NH₂⁸⁺ as a scalene triangle: a lower bound from the local energy of a combination of Slater functions

An electron moves around these fixed nuclei, with positions (x, y, z) in bohr:
  1: charge 7 at (0, 0, 0)
  2: charge 1 at (0.24, −0.1, 0)
  3: charge 1 at (0.46, 0, 0)
E is the ground-state energy. In atomic units, without the constant repulsion between the nuclei, H = −∇²/2 + V, where V is the sum over the nuclei of −(charge)/(distance from the nucleus). Write Δ for ∇².
A variational calculation with many Gaussians gives E ≈ −30.400 (computed). The task is to prove a lower bound without a basis set.

Terms that are alike share a coefficient, and are written as sums:
  Σ is over all the nuclei
  Σ_A is over nucleus 1
  Σ_B is over nucleus 2
  Σ_C is over nucleus 3
  Σ_K is over the pair (1, 2), 0.26 apart
  Σ_L is over the pair (2, 3), 0.24 apart
  Σ_M is over the pair (1, 3), 0.46 apart
  Σ_T is over the triple (1, 2, 3)
Inside a sum, a, b and d are the electron's distances from the first, second and third nucleus. So |∇a| = 1 and Δa = 2/a, and c = ∇a·∇b is the cosine of the angle between the directions to the two nuclei. Also r² = x² + y² + z².

For a positive function P, which may have cusps but no kink across a surface, the local energy of φ = P is
  W = Hφ/φ = V − ΔP/(2P).
For any state ψ, integration by parts gives ⟨ψ|H − W|ψ⟩ = ∫|∇ψ − ψ∇φ/φ|²/2 ≥ 0, so E ≥ inf W (Barta's inequality). If P is a linear combination of fixed functions, W ≥ a given bound is one linear constraint on the coefficients for each point, so the best bound comes from linear programs, and needs no integrals. Only a few constraints are active. Adding a multiple of f to P changes W at the rate ((V − W)f − Δf/2)/P. The sum of these rates, weighted by the active constraints' Lagrange multipliers, is the rate at which the best bound starts to change, so it gives the coefficient's sign. The exception is an f that outgrows P far away, as a negative coefficient would then make P negative. Limits are for ε → 0⁺. Where W diverges, the constraint is that its leading coefficient is not negative, and the rates are those of that coefficient. The rates use the printed coefficients. Multipliers and optimized values are only computed. The multipliers add up to 1, apart from those where W diverges, and negligible ones are left out. “Proved” means that P > 0 and W ≥ the bound were verified for all configurations by interval arithmetic on boxes, with 1/r as a coordinate far away, and with each pole bounded through its coefficient. Proved bounds are rounded down, and the gaps and their percentages come from the bounds and E as printed.

Far away, W tends to −k²/2 if P falls off as exp(−kr), so the bound can only approach E if k ≤ √(−2E) ≈ 7.80. Start with equal orbitals on all the nuclei, P = Σ(exp(−6.9a)). At a nucleus, W has a pole with coefficient 6.9/P minus the charge. For one nucleus of each kind:
  nucleus 1: P ≈ 1.208, coefficient −1.288
  nucleus 2: P ≈ 1.355, coefficient 4.092
  nucleus 3: P ≈ 1.231, coefficient 4.605
A negative pole leaves W unbounded below, so this gives no bound.

Each new term comes from a scan of simple ones, with exponents and constants sized from the variational calculation. Every candidate in turn is added, with all the coefficients roughly optimized, and is set aside if that fails or makes them very large. One of the rest is picked by how close its bound comes to the computed E, with a penalty for a long formula. The other candidates shown are sampled afterwards, favouring those that gain, but leaving out any that beat it or nearly tie. Pairs of the candidates shown are tried too, though some may be skipped. A pair is kept only if it looks clearly better than those tried that include the term picked and have no tiny coefficient. The search also tries dropping a term that it added earlier. These tries are reported only when they are adopted.

Round 1. About 130 candidates are tried for a term βf, including these:
  f = Σ_C(a² exp(−10a)), Δf = Σ_C((6 − 60a + 100a²) exp(−10a)).
  f = Σ_A(exp(−6.9a)/(0.5 + a)), Δf = Σ_A((−13.8/(a(0.5 + a)) + 47.61/(0.5 + a) − 2/(a(0.5 + a)²) + 13.8/(0.5 + a)² + 2/(0.5 + a)³) exp(−6.9a)).
  f = Σ_L(exp(−5.52a − 1.38b)), Δf = Σ_L((−11.04/a − 2.76/b + 1.9044(17 + 8c)) exp(−5.52a − 1.38b)).
  f = Σ_A(exp(−6.9a)/(0.2 + a)), Δf = Σ_A((−13.8/(a(0.2 + a)) + 47.61/(0.2 + a) − 2/(a(0.2 + a)²) + 13.8/(0.2 + a)² + 2/(0.2 + a)³) exp(−6.9a)).
  f = Σ_M((a − b) exp(−6.9a)), Δf = Σ_M((2/a − 13.8(a − b)/a − 2/b + 13.8(c − 1) + 47.61(a − b)) exp(−6.9a)).
  f = Σ_A(exp(−10a)), Δf = Σ_A((100 − 20/a) exp(−10a)).
  f = Σ_C(a² exp(−20a)), Δf = Σ_C((6 − 120a + 400a²) exp(−20a)).
With all the coefficients optimized again:
  f | best β | bound
  Σ_C(a² exp(−10a)) | no bound
  Σ_A(exp(−6.9a)/(0.5 + a)) | 3.5 | −37
  Σ_L(exp(−5.52a − 1.38b)) | no bound
  Σ_A(exp(−6.9a)/(0.2 + a)) | 0.95 | −41
  Σ_M((a − b) exp(−6.9a)) | −2.4 | −51
  Σ_A(exp(−10a)) | 3.1 | −39
  Σ_C(a² exp(−20a)) | no bound
Keep Σ_A(exp(−6.9a)/(0.5 + a)), so that P = Σ(exp(−6.9a)) + β Σ_A(exp(−6.9a)/(0.5 + a)).
With β = 3, E ≥ −37.4 is proved, which leaves a gap of 7.0 to the computed E.
At the optimum, the active constraint is:
  (1) (0.15, 0, 0), 0.13 from nucleus 2: multiplier 1

Round 2. About 130 candidates are tried for a term γf, including these:
  f = Σ_K(exp(−3.45a − 3.45b)/(a + b)), Δf = Σ_K((−6.9/(a(a + b)) − 6.9/(b(a + b)) + 23.805(1 + c)/(a + b) − 2/(a(a + b)²) − 2/(b(a + b)²) + 13.8(1 + c)/(a + b)² + 4(1 + c)/(a + b)³) exp(−3.45a − 3.45b)).
  f = Σ_L((b² − a²) exp(−10b)), Δf = Σ_L((20a²/b − 60b − 100a² + 40ac + 100b²) exp(−10b)).
  f = r² exp(−6.9√(0.1 + r²)), Δf = (6 + 47.61r⁴/(0.1 + r²) + 6.9r⁴/((0.1 + r²)√(0.1 + r²)) − 48.3r²/√(0.1 + r²)) exp(−6.9√(0.1 + r²)). It outgrows P far away, so γ ≥ 0.
  f = r² exp(−6.9√(0.03 + r²)), Δf = (6 + 47.61r⁴/(0.03 + r²) + 6.9r⁴/((0.03 + r²)√(0.03 + r²)) − 48.3r²/√(0.03 + r²)) exp(−6.9√(0.03 + r²)). It outgrows P far away, so γ ≥ 0.
  f = Σ_K(exp(−5.52a − 1.38b)), Δf = Σ_K((−11.04/a − 2.76/b + 1.9044(17 + 8c)) exp(−5.52a − 1.38b)).
With all the coefficients optimized again:
  f | rate at (1) | best γ | bound
  Σ_K(exp(−3.45a − 3.45b)/(a + b)) | 30 | 0.21 | −36.4
  Σ_L((b² − a²) exp(−10b)) | 0.026 | 6.8 | −37.2
  r² exp(−6.9√(0.1 + r²)) | −0.073 | no gain (meaning under about 1% of what is left to gain)
  r² exp(−6.9√(0.03 + r²)) | −0.12 | no gain
  Σ_K(exp(−5.52a − 1.38b)) | 2.3 | 15 | −32.6
Keep Σ_K(exp(−5.52a − 1.38b)), so that P = Σ(exp(−6.9a)) + β Σ_A(exp(−6.9a)/(0.5 + a)) + γ Σ_K(exp(−5.52a − 1.38b)).
With γ = 20 and β = 14, E ≥ −32.6 is proved, which leaves a gap of 2.2.
At the optimum, the active constraint is:
  (1) (−0.09, 0.14, 0), 0.17 from nucleus 1: multiplier 1

Round 3. About 130 candidates are tried for a term δf, including these:
  f = Σ_B(exp(−6.9a)), Δf = Σ_B((47.61 − 13.8/a) exp(−6.9a)).
  f = Σ_A(a exp(−20a)), Δf = Σ_A((2/a − 80 + 400a) exp(−20a)).
  f = Σ_T(abd exp(−2.3a − 2.3b − 2.3d)). It outgrows P far away, so δ ≥ 0.
  f = Σ_A(a exp(−10a)), Δf = Σ_A((2/a − 40 + 100a) exp(−10a)).
  f = Σ_A(exp(−6.9a)/(0.2 + a)).
One more from the sample is left out, because its weighted sum of rates is unreliable.
With all the coefficients optimized again:
  f | rate at (1) | best δ | bound
  Σ_B(exp(−6.9a)) | −0.11 | −0.88 | −32.40
  Σ_A(a exp(−20a)) | −0.0049 | −9.3 | −32.53
  Σ_T(abd exp(−2.3a − 2.3b − 2.3d)) | −0.0045 | no gain
  Σ_A(a exp(−10a)) | 0.055 | 13 | −31.69
  Σ_A(exp(−6.9a)/(0.2 + a)) | −0.44 | −1.1 | −31.82
Keep Σ_A(a exp(−10a)), so that P = Σ(exp(−6.9a)) + β Σ_A(exp(−6.9a)/(0.5 + a)) + γ Σ_K(exp(−5.52a − 1.38b)) + δ Σ_A(a exp(−10a)).
With δ = 13, γ = 10 and β = 7.2, E ≥ −31.7 is proved, which leaves a gap of 1.3.
At the optimum, the active constraints are:
  (1) (0.24, 0.12, 0), 0.22 from nucleus 2: multiplier 0.69
  (2) (−0.06, 0.05, 0), 0.078 from nucleus 1: multiplier 0.31

Round 4. So far k = 6.9. Try other values in P = Σ(exp(−ka)) + β Σ_A(exp(−ka)/(0.5 + a)) + γ Σ_K(exp(−0.8ka − 0.2kb)) + δ Σ_A(a exp(−10a)), optimizing the coefficients for each:
  k = 5.6: −34.86
  k = 6.2: −32.30
  k = 6.7: −31.68
  k = 6.9: −31.69
  k = 7.3: −32.02
  k = 7.7: −32.89
Keep k = 6.7, so that P = Σ(exp(−6.7a)) + β Σ_A(exp(−6.7a)/(0.5 + a)) + γ Σ_K(exp(−5.36a − 1.34b)) + δ Σ_A(a exp(−10a)).
With δ = 13, γ = 10 and β = 8.6, E ≥ −31.69 is proved, which leaves a gap of 1.3.
At the optimum, the active constraints are:
  (1) (0.24, 0.09, 0), 0.19 from nucleus 2: multiplier 0.64
  (2) (−0.04, 0.06, 0), 0.072 from nucleus 1: multiplier 0.36

Round 5. About 130 candidates are tried for a term ηf, including these:
  f = y² exp(−6.7√(0.1 + r²))/(0.1 + r²), Δf = (2/(0.1 + r²) − 46.9y²/((0.1 + r²)√(0.1 + r²)) − 14y²/(0.1 + r²)² + 44.89r²y²/(0.1 + r²)² + 33.5r²y²/((0.1 + r²)²√(0.1 + r²)) + 8r²y²/(0.1 + r²)³) exp(−6.7√(0.1 + r²)).
  f = Σ_M((b − a) exp(−6.7b)), Δf = Σ_M((−2/a + 2/b − 13.4(b − a)/b + 13.4(c − 1) + 44.89(b − a)) exp(−6.7b)).
  f = Σ_M(ab exp(−10a − 10b)), Δf = Σ_M((2a/b + 2b/a − 20a(2 + c) − 20b(2 + c) + 2c + 200ab(1 + c)) exp(−10a − 10b)).
  f = Σ_M(exp(−5a − 5b)), Δf = Σ_M((−10/a − 10/b + 50 + 50c) exp(−5a − 5b)).
  f = Σ_M(exp(−5.36a − 1.34b)), Δf = Σ_M((−10.72/a − 2.68/b + 1.7956(17 + 8c)) exp(−5.36a − 1.34b)).
  f = Σ_B(exp(−6.7a)/(0.2 + a)), Δf = Σ_B((−13.4/(a(0.2 + a)) + 44.89/(0.2 + a) − 2/(a(0.2 + a)²) + 13.4/(0.2 + a)² + 2/(0.2 + a)³) exp(−6.7a)).
With all the coefficients optimized again:
  f | rates at (1), (2) | weighted sum | best η | bound
  y² exp(−6.7√(0.1 + r²))/(0.1 + r²) | −0.041, −0.056 | −0.046 | −3.2 | −31.56
  Σ_M((b − a) exp(−6.7b)) | 0.47, −0.046 | 0.28 | 1.2 | −31.41
  Σ_M(ab exp(−10a − 10b)) | 0.0044, −0.00023 | 0.0027 | 700 | −30.95
  Σ_M(exp(−5a − 5b)) | 0.49, −0.12 | 0.27 | 7.4 | −30.91
  Σ_M(exp(−5.36a − 1.34b)) | 0.43, −0.31 | 0.16 | 4.5 | −31.28
  Σ_B(exp(−6.7a)/(0.2 + a)) | −0.37, −1.2 | −0.67 | −0.076 | −31.62
Keep Σ_M(exp(−5a − 5b)), so that P = Σ(exp(−6.7a)) + β Σ_A(exp(−6.7a)/(0.5 + a)) + γ Σ_K(exp(−5.36a − 1.34b)) + δ Σ_A(a exp(−10a)) + η Σ_M(exp(−5a − 5b)).
With η = 7, δ = 35, γ = 14 and β = 16.9, E ≥ −30.92 is proved, which leaves a gap of 0.52.
At the optimum, the active constraints are:
  (1) (0.16, −0.1, 0.14), 0.16 from nucleus 2: multiplier 0.58
  (2) (−0.05, 0.06, 0), 0.078 from nucleus 1: multiplier 0.42

Round 6. About 120 candidates are tried for a term ζf, including these:
  f = Σ_K(ab exp(−3.35a − 3.35b)), Δf = Σ_K((2a/b + 2b/a − 6.7a(2 + c) − 6.7b(2 + c) + 2c + 22.445ab(1 + c)) exp(−3.35a − 3.35b)). It outgrows P far away, so ζ ≥ 0.
  f = Σ_K(exp(−3.35a − 3.35b)/(a + b)), Δf = Σ_K((−6.7/(a(a + b)) − 6.7/(b(a + b)) + 22.445(1 + c)/(a + b) − 2/(a(a + b)²) − 2/(b(a + b)²) + 13.4(1 + c)/(a + b)² + 4(1 + c)/(a + b)³) exp(−3.35a − 3.35b)).
  f = Σ_M(exp(−10a − 10b)), Δf = Σ_M((−20/a − 20/b + 200 + 200c) exp(−10a − 10b)).
  f = Σ_C(a² exp(−20a)).
  f = Σ_L((a − b)² exp(−3.35a − 3.35b)), Δf = Σ_L((4(a − b)/a − 6.7(a − b)²/a − 4(a − b)/b − 6.7(a − b)²/b + 4(1 − c) + 22.445(1 + c)(a − b)²) exp(−3.35a − 3.35b)).
  f = x exp(−10√(0.1 + r²)), Δf = (100r²x/(0.1 + r²) + 10r²x/((0.1 + r²)√(0.1 + r²)) − 50x/√(0.1 + r²)) exp(−10√(0.1 + r²)).
With all the coefficients optimized again:
  f | rates at (1), (2) | weighted sum | best ζ | bound
  Σ_K(ab exp(−3.35a − 3.35b)) | −0.0063, −0.036 | −0.019 | no gain
  Σ_K(exp(−3.35a − 3.35b)/(a + b)) | 0.36, −1.2 | −0.30 | −0.041 | −30.91
  Σ_M(exp(−10a − 10b)) | −0.0043, −0.0093 | −0.0064 | −15 | −30.84
  Σ_C(a² exp(−20a)) | −0.00072, −0.000057 | −0.00044 | −120 | −30.86
  Σ_L((a − b)² exp(−3.35a − 3.35b)) | 0.016, −0.0047 | 0.0073 | 9.7 | −30.88
  x exp(−10√(0.1 + r²)) | 0.011, −0.00070 | 0.0061 | 24 | −30.77
Keep x exp(−10√(0.1 + r²)), so that P = Σ(exp(−6.7a)) + β Σ_A(exp(−6.7a)/(0.5 + a)) + γ Σ_K(exp(−5.36a − 1.34b)) + δ Σ_A(a exp(−10a)) + η Σ_M(exp(−5a − 5b)) + ζx exp(−10√(0.1 + r²)).
With ζ = 24, η = 5, δ = 33, γ = 11 and β = 14.57, E ≥ −30.78 is proved, which leaves a gap of 0.38.
At the optimum, the active constraints are:
  (1) (0.17, −0.09, 0.12), 0.14 from nucleus 2: multiplier 0.47
  (2) (−0.04, 0.06, 0), 0.072 from nucleus 1: multiplier 0.31
  (3) (−0.23, 0.04, 0), 0.23 from nucleus 1: multiplier 0.22

Round 7. About 120 candidates are tried for a term κf, including these:
  f = Σ_K(exp(−3.35a − 3.35b)), Δf = Σ_K((−6.7/a − 6.7/b + 22.445(1 + c)) exp(−3.35a − 3.35b)).
  f = z² exp(−6.7√(0.1 + r²))/(0.1 + r²), Δf = (2/(0.1 + r²) − 46.9z²/((0.1 + r²)√(0.1 + r²)) − 14z²/(0.1 + r²)² + 44.89r²z²/(0.1 + r²)² + 33.5r²z²/((0.1 + r²)²√(0.1 + r²)) + 8r²z²/(0.1 + r²)³) exp(−6.7√(0.1 + r²)).
  f = x² exp(−6.7√(0.1 + r²))/(0.1 + r²), Δf = (2/(0.1 + r²) − 46.9x²/((0.1 + r²)√(0.1 + r²)) − 14x²/(0.1 + r²)² + 44.89r²x²/(0.1 + r²)² + 33.5r²x²/((0.1 + r²)²√(0.1 + r²)) + 8r²x²/(0.1 + r²)³) exp(−6.7√(0.1 + r²)).
  f = Σ_M((b − a) exp(−6.7b)).
With all the coefficients optimized again:
  f | rates at (1), (2), (3) | weighted sum | best κ | bound
  Σ_K(exp(−3.35a − 3.35b)) | 0.54, −0.42, −0.051 | 0.11 | 3.6 | −30.66
  z² exp(−6.7√(0.1 + r²))/(0.1 + r²) | −0.0035, −0.048, −0.069 | −0.032 | −0.94 | −30.75
  x² exp(−6.7√(0.1 + r²))/(0.1 + r²) | 0.047, −0.043, 0.19 | 0.051 | 2.0 | −30.71
  Σ_M((b − a) exp(−6.7b)) | 0.12, −0.031, −0.0061 | 0.045 | 1.4 | −30.72
Keep Σ_K(exp(−3.35a − 3.35b)), so that P = Σ(exp(−6.7a)) + β Σ_A(exp(−6.7a)/(0.5 + a)) + γ Σ_K(exp(−5.36a − 1.34b)) + δ Σ_A(a exp(−10a)) + η Σ_M(exp(−5a − 5b)) + ζx exp(−10√(0.1 + r²)) + κ Σ_K(exp(−3.35a − 3.35b)).
With κ = 4, ζ = 40, η = 12, δ = 80.7, γ = 21 and β = 34.43, E ≥ −30.67 is proved, which leaves a gap of 0.27.

In all, P = Σ(exp(−6.7a)) + 34.43 Σ_A(exp(−6.7a)/(0.5 + a)) + 21 Σ_K(exp(−5.36a − 1.34b)) + 80.7 Σ_A(a exp(−10a)) + 12 Σ_M(exp(−5a − 5b)) + 40x exp(−10√(0.1 + r²)) + 4 Σ_K(exp(−3.35a − 3.35b))
gives E ≥ −30.67. The gap is 0.89% of the binding energy, −E.